18 spin-polarized electrons on Haldane's sphere at 2l = 37 with Coulomb repulsion

N = 18 spin-polarized electrons share the 38 orbitals of one Landau level on a sphere, a finite shell with l = 37/2. That is the value 2l = 2 N + 1 of the anti-Pfaffian ν = 1/2 state. With n_m the number of pairs of angular momentum 2l − m (m odd), and Haldane's pseudopotentials V_m as coefficients,
H = 0.4573 n₁ + 0.2898 n₃ + 0.2314 n₅ + 0.1998 n₇ + 0.1796 n₉ + 0.1654 n₁₁ + 0.1548 n₁₃ + 0.1467 n₁₅ + 0.1403 n₁₇ + 0.1351 n₁₉ + 0.131 n₂₁ + 0.1276 n₂₃ + 0.1248 n₂₅ + 0.1226 n₂₇ + 0.1209 n₂₉ + 0.1196 n₃₁ + 0.1186 n₃₃ + 0.118 n₃₅ + 0.1178 n₃₇.
These are the rounded values for 1/r (in units of e²/εℓ) in the n = 0 Landau level, with r the chord in magnetic lengths ℓ and radius √(37/2). There is no neutralizing background. Bound the ground-state energy E.

Bounds are rounded outwards (lower ones down, upper ones up), and the certificate's constant down. Gaps come from the printed numbers.

The 19 numbers n_m ≥ 0 sum to 153. Spread evenly over the pair states they give 31.264, the mean energy of all 3.4×10¹⁰ states. The occupations 00111110000000011111111000000001111100 of the L_z orbitals give E ≤ 29.851. An unrestricted determinant (0.6 s) gives E ≤ 29.676. Gaps to the best upper bound are given as shares of the 1.588 gained below that mean.

Minimizing ⟨H⟩ over mean n_m, under conditions that every state obeys, bounds E from below. The rank-k density multipole has the square G_k = 18 + 2 Σ R_k(m) n_m ≥ 0, where the 6j symbol in R_k(m) = 38(−1)^m{37/2 37/2 37−m; 37/2 37/2 k} makes it a polynomial in x = (37 − m)(38 − m)/721.5 − 1: R₁ = x, R₂ = (1443 x² + 2 x − 481)/960.
With G₁ alone, the minimum 24.941 has n₁₁ ≈ 118.59 and n₁₃ = 585/17, where R₁ ≈ −0.027, −0.168 and G₁ = 0. Dually, with rounded multipliers, every V_m ≥ 0.1674 + 0.0750 R₁, and Σ R_k n_m ≥ −9, so E ≥ 153·0.1674 − 9·0.0750 ≥ 24.937.
With G₁ and G₂ alone, the minimum 26.886 has n₇ ≈ 85.21, n₉ ≈ 30.36 and n₃₇ ≈ 37.43, where R₂ ≈ −0.375, −0.477, 1.000 and G₁ = G₂ = 0. Dually, again with rounded multipliers, every V_m ≥ 0.1837 + 0.1014 R₁ + 0.0354 R₂, so E ≥ 153·0.1837 − 9·0.1368 ≥ 26.874.
With G₁, …, G₃ alone, the minimum 28.036 has n₃ ≈ 1.65, n₅ ≈ 76.58, n₁₉ ≈ 10.34 and n₂₁ ≈ 64.43, where R₃ ≈ −0.288, −0.449, 0.427, 0.333 and G₁ = G₂ = G₃ = 0.
With G₁, …, G₄ alone, the minimum 28.555 has n₃ ≈ 25.16, n₅ ≈ 38.46, n₁₅ ≈ 27.39, n₁₇ ≈ 46.38 and n₃₇ ≈ 15.61, where R₄ ≈ −0.435, −0.241, 0.081, −0.142, 1.000 and G₁ = G₂ = G₃ = G₄ = 0.
Each row gives the bound, and the multipole that its minimum violates most, both from unrounded n_m.
conditions | E ≥ | gap | worst multipole | time
G_k, k ≤ 1 | 24.941 | 298% | G₂ = −132 | <1 ms
G_k, k ≤ 2 | 26.886 | 176% | G₃ = −133 | <1 ms
G_k, k ≤ 3 | 28.036 | 103% | G₄ = −82 | 1 ms
G_k, k ≤ 4 | 28.555 | 71% | G₅ = −59 | 2 ms
G_k, k ≤ 5 | 28.701 | 61% | G₆ = −21 | 2 ms
G_k, k ≤ 6 | 28.725 | 60% | G₁₄ = −33 | 3 ms
G_k, k ≤ 8 | 28.725 | 60% | G₁₄ = −33 | 4 ms
G_k, k ≤ 10 | 28.725 | 60% | G₁₄ = −33 | 4 ms
G_k, k ≤ 12 | 28.725 | 60% | G₁₄ = −28 | 5 ms
G_k, k ≤ 16 | 28.730 | 60% | G₁₇ = −11 | 10 ms
G_k, k ≤ 20 | 28.734 | 59% | G₂₆ = −9.0 | 30 ms
G_k, k ≤ 28 | 28.736 | 59% | G₂₉ = −2.3 | 70 ms
G_k, k ≤ 37 | 28.736 | 59% | all ≥ 0 | 0.1 s
Onsager's choice, subtracting the potential's own multipole expansion, gives 26.188 (gap 220%).

A rounded certificate for the full linear program subtracts
0.0894 G₁ + 0.066 G₂ + 0.0426 G₃ + 0.0226 G₄ + 0.0089 G₅ + 0.0018 G₆ + 0.0013 G₁₂ + 0.0041 G₁₃ + 0.0064 G₁₄ + 0.0067 G₁₅ + 0.0054 G₁₆ + 0.0029 G₁₇ + 0.0001 G₁₈ + 0.0001 G₂₆ + 0.0004 G₂₉
from H, leaving the constant −4.656600 and pair energies ≥ 0.218157. So E ≥ 153·0.218157 − 4.656600 ≥ 28.721. The best trial state's excess of 0.955 over that sits, by unrounded values, in G₃ (21%), G₂ (18%), G₄ (17%), G₁ (9%), G₅ (8%) and G₁₄ (5%), with the other 22% in smaller terms. The unrounded certificate, which isn't printed, proves the stronger 28.736.

For cubic O, O†O + OO† has no three-body part, so it constrains the n_m too. Its positivity for O = a†a†a† (T1: 51 blocks up to 6×6, 0.1 s) gives 29.000 (gap 43%). Adding O = a†a†a (T2: 55 blocks up to 19×19, 0.3 s) gives 29.157 (gap 33%). In all, 29.157 ≤ E ≤ 29.676, with the lower bound from the run with T2, whose own certificate isn't printed.

The mean n_m for m ≤ 19 at each optimum, and the structure factor from all the unrounded n_m (uncertified):
m | x | spread evenly | linear program | + T1, T2 | best trial
1 | 0.85 | 15.89 | 0.10 | 4.93 | 8.68
3 | 0.65 | 15.02 | 37.83 | 25.04 | 19.56
5 | 0.46 | 14.15 | 8.73 | 15.36 | 15.97
7 | 0.29 | 13.28 | 0.25 | 9.01 | 10.75
9 | 0.13 | 12.41 | 18.35 | 10.43 | 10.90
11 | −0.03 | 11.53 | 11.72 | 13.41 | 12.85
13 | −0.17 | 10.66 | 21.22 | 13.80 | 13.12
15 | −0.30 | 9.79 | 3.79 | 11.64 | 11.27
17 | −0.42 | 8.92 | 13.83 | 8.62 | 8.67
19 | −0.53 | 8.05 | 0 | 6.53 | 6.82
G_k/18 for k = 1, …, 12, linear program: 0, 0, 0, 0, 0, 0, 2.63, 2.72, 1.66, 1.16, 0.08, 0.
+ T1, T2: 0.00, 0.03, 0.09, 0.19, 0.34, 0.68, 2.00, 1.39, 1.06, 0.81, 0.61, 0.46.
Best trial: 0.05, 0.14, 0.26, 0.39, 0.50, 0.64, 1.51, 1.00, 0.76, 0.72, 0.63, 0.57.

Adding ⟨H⟩ ≤ 29.676 and extremizing each quantity proves that every ground state has 4.83 ≤ ⟨n₁⟩ ≤ 11.57, 7.39 ≤ ⟨n₃⟩ ≤ 27.01, 2.12 ≤ ⟨G₇⟩ ≤ 46.54 and G₁ ≤ 6.05. As L(L + 1) = 360.75 G₁, its angular momentum is L ≤ 46, out of a possible 180.